A sum of squares for two coupled anharmonic coordinates

(a) A particle in two dimensions has H = −∇² + V with V = 4x⁴ + x³y/2 + y⁴/2 − x² (ħ²/2m = 1). E₀ is its lowest energy. Enclose E₀ between a sum of squares and a Gaussian.
(b) As in (a), with V = 4x⁴ + x³y/2 + y⁴ − x².
(c) As in (a), with V = 4x⁴ + x³y/2 + 9y⁴ − x².

Bounds are rounded outwards (lower ones down, upper ones up). Gaps and percentages come from the rounded numbers as printed.

(a) For any real vector field W, H = ΣAᵢ†Aᵢ + U with Aᵢ = ∂ᵢ + Wᵢ and U = V + div W − |W|². So E₀ ≥ min U.

W = (x, y) has div W = 2 and |W|² = x² + y², so
  U = 4x⁴ + x³y/2 + y⁴/2 − 2x² − y² + 2
    = 4(x² + xy/16 − y²/16 − 1/4)² + (31/64)(xy/31 + y² − 36/31)² + (15/31)(xy + 1/6)² + 13/12
and E₀ ≥ 13/12 > 1.08.

W = (4x/3, 2y/3) has div W = 2 and |W|² = 16x²/9 + 4y²/9, so
  U = 4x⁴ + x³y/2 + y⁴/2 − 25x²/9 − 4y²/9 + 2
    = 4(x² + xy/16 − y²/16 − 25/72)² + (31/64)(xy/31 + y² − 178/279)² + (15/31)(xy + 1/5)² + 527/405
and E₀ ≥ 527/405 > 1.30.

W = (4x/3 + y/30, x/30 + 2y/3) has div W = 2 and |W|² = 1601x²/900 + 2xy/15 + 401y²/900, so
  U = 4x⁴ + x³y/2 + y⁴/2 − 2501x²/900 − 2xy/15 − 401y²/900 + 2
    = 4(x² + xy/16 − y²/160 − 251/720)² + (3199/6400)(10xy/3199 + y² − 1946/4113)² + (2199/63980)(xy + 1358/2199)² + x²/100 + y²/100 + 82462/59373
and E₀ ≥ 82462/59373 > 1.38.

Upper bound. Let ψ² be Gaussian with covariance C = [[α, κ], [κ, β]] and mean 0, so that its kinetic energy is tr C⁻¹/4. Here ⟨V⟩ = 12α² + 3ακ/2 + 3β²/2 − α. With α = 1/4, β = 1/2 and κ = 0, E₀ ≤ (1 + 1/2) + (3/4 + 3/8 − 1/4) = 19/8 < 2.38.

So 1.38 ≤ E₀ ≤ 2.38, a gap of 43% of the zero-point energy (2.35). Numerically (uncertified) E₀ ≈ 2.285. On the same scale the lower bounds 1.08, 1.30 and 1.38 miss it by 51%, 42% and 39%, and the upper by 4.0%.

(b) W = (x, y) has div W = 2 and |W|² = x² + y², so
  U = 4x⁴ + x³y/2 + y⁴ − 2x² − y² + 2
    = 4(x² + xy/16 − y²/16 − 1/4)² + (63/64)(xy/63 + y² − 4/7)² + (61/126)(xy + 9/61)² + 173/122
and E₀ ≥ 173/122 > 1.418.

W = (5x/4, y) has div W = 9/4 and |W|² = 25x²/16 + y², so
  U = 4x⁴ + x³y/2 + y⁴ − 41x²/16 − y² + 9/4
    = 4(x² + xy/16 − y²/16 − 41/128)² + (63/64)(xy/63 + y² − 33/56)² + (61/126)(xy + 45/244)² + 5783/3904
and E₀ ≥ 5783/3904 > 1.481.

Upper bound. Here ⟨V⟩ = 12α² + 3ακ/2 + 3β² − α. With α = 1/4, β = 1/3 and κ = −1/100, E₀ ≤ (2500/2497 + 1875/2497) + (3/4 − 3/800 + 1/3 − 1/4) < 2.582.

So 1.481 ≤ E₀ ≤ 2.582, a gap of 43% of the zero-point energy (2.57). Numerically (uncertified) E₀ ≈ 2.5047. On the same scale the lower bounds 1.418 and 1.481 miss it by 42% and 40%, and the upper by 3.0%.

(c) W = (3x/2, 3y/2) has div W = 3 and |W|² = 9x²/4 + 9y²/4, so
  U = 4x⁴ + x³y/2 + 9y⁴ − 13x²/4 − 9y²/4 + 3
    = 4(x² + xy/16 − y²/8 − 13/32)² + (143/16)(xy/286 + y² − 85/572)² + (563/572)(xy + 243/2252)² + 76785/36032
and E₀ ≥ 76785/36032 > 2.13.

W = (x, 2y) has div W = 3 and |W|² = x² + 4y², so
  U = 4x⁴ + x³y/2 + 9y⁴ − 2x² − 4y² + 3
    = 4(x² + xy/16 − y²/8 − 1/4)² + (143/16)(xy/286 + y² − 34/143)² + (563/572)(xy + 40/563)² + 1261/563
and E₀ ≥ 1261/563 > 2.23.

Upper bound. Here ⟨V⟩ = 12α² + 3ακ/2 + 27β² − α. With α = 1/4, β = 1/6 and κ = 0, E₀ ≤ (1 + 3/2) + (3/4 + 3/4 − 1/4) = 15/4 = 3.75.

So 2.23 ≤ E₀ ≤ 3.75, a gap of 41% of the zero-point energy (3.71). Numerically (uncertified) E₀ ≈ 3.651. On the same scale the lower bounds 2.13 and 2.23 miss it by 41% and 38%, and the upper by 2.7%.